Temple and Schur bounds for Cu₄Ni as a cubane with a dangling site

Sites 1, 2, 3, 4 are Cu²⁺ (s = 1/2); site 5 is Ni²⁺ (s = 1). H = Σ J Sᵢ·Sⱼ over 7 bonds (model values, cm⁻¹):
J = 24 on 2–4
J = 20 on 1–2, 1–4, 2–3, 3–4, 4–5
J = 16 on 1–3
Bound E(S), the lowest energy of total spin S, and find the ground state's spin.

Bounds are rounded outwards (lower ones down, upper ones up), and the squared elements w and the terms of Schur's sum are rounded up. Errors and differences come from the printed numbers.

With S(…) summing spins, H is H₀ = 16 S₁·S₃ + 20 S(1,3)·S₂ + 20 S(1,2,3,5)·S₄ plus V = 4 S₂·S₄. If S(1,3), S(1,2,3) and S(1,2,3,5) have spins a, b and c, H₀ has Kambe's levels ε = −2 a(a+1) + 10 b(b+1) − 10 c(c+1) + 10 S(S+1) − 27. Also 4 S₂·S₄ ≥ −4×(1/2)×(1/2 + 1) = −3.

By Weyl, a sector's nth level is at least its nth ε − 3; ρ is this bound for n = 2. Its first Kambe state has ⟨H⟩ = η ≥ E, where each bond of V adds J × projection factors × the dot product of the groups it joins. V's squared elements w to other states follow from 6j symbols, and only nonzero ones are listed. Temple gives E ≥ η − Σw/(ρ − η) if η < ρ. The Schur complement gives E ≥ L if L < ρ and Σ w/(ε − 3 − L) ≤ η − L.

S = 1, 6 multiplets: (a, b, c) = (1, 1/2, 3/2) at ε = −41, (0, 1/2, 3/2) at −37, (1, 1/2, 1/2) at −11, (1, 3/2, 3/2) at −11, …
  η = −41 + 4×(−1/9)×(−5/4) = −364/9, between −40.44445 and −40.44444, and ρ = −40.
  To (1, 1/2, 1/2) at −11: w = 4²×2/81 < 0.3951
  To (1, 3/2, 3/2) at −11: w = 4²×5/81 < 0.9877
  To (1, 3/2, 1/2) at 19: w = 4²×1/81 < 0.1976
  Temple: E ≥ −40.44445 − 1.5804/0.44444 ≥ −44.0004.
  Schur: L = −40.5002 works, as 0.3951/26.5002 + 0.9877/26.5002 + 0.1976/56.5002 ≤ 0.01491 + 0.03728 + 0.0035 = 0.05569 ≤ 0.05575.

S = 0, 3 multiplets: (a, b, c) = (1, 1/2, 1/2) at ε = −31, (0, 1/2, 1/2) at −27, (1, 3/2, 1/2) at −1.
  η = −31 + 4×(1/9)×(−3/4) = −94/3, between −31.33334 and −31.33333, and ρ = −30.
  To (1, 3/2, 1/2) at −1: w = 4²×2/9 < 3.556
  Temple: E ≥ −31.33334 − 3.556/1.33333 ≥ −34.0004.
  Schur: L = −31.4629 works, as 3.556/27.4629 ≤ 0.12949 ≤ 0.12956.

Diagonalization certifies −40.49902 ≤ E(1) ≤ −40.49901. Errors from that upper end, relative to η − E ≈ −40.44444 + 40.49901 = 0.05457, with Schur and Ritz keeping the lowest Kambe states exactly:
  Weyl: ≥ −44 (6416%)
  Temple: ≥ −44.0004 (6416%)
  1 to 2 states: ≥ −40.5002 (2.2%), ≤ −40.44444 (100%)
  4 to 5 states: ≥ −40.49927 (0.48%), ≤ −40.4949 (7.5%)
With the true second level, about −38.780, in place of ρ, Temple's formula would give −40.44444 − 1.5804/1.66444 ≈ −41.3939, an error of 1640%.

For other spins Weyl gives E(2) ≥ −24 from (1, 3/2, 5/2), E(3) ≥ 36 from (1, 3/2, 5/2). So S = 1 is lowest, by between −31.4629 + 40.49901 = 9.03611 and −31.33333 + 40.49902 = 9.16569 cm⁻¹.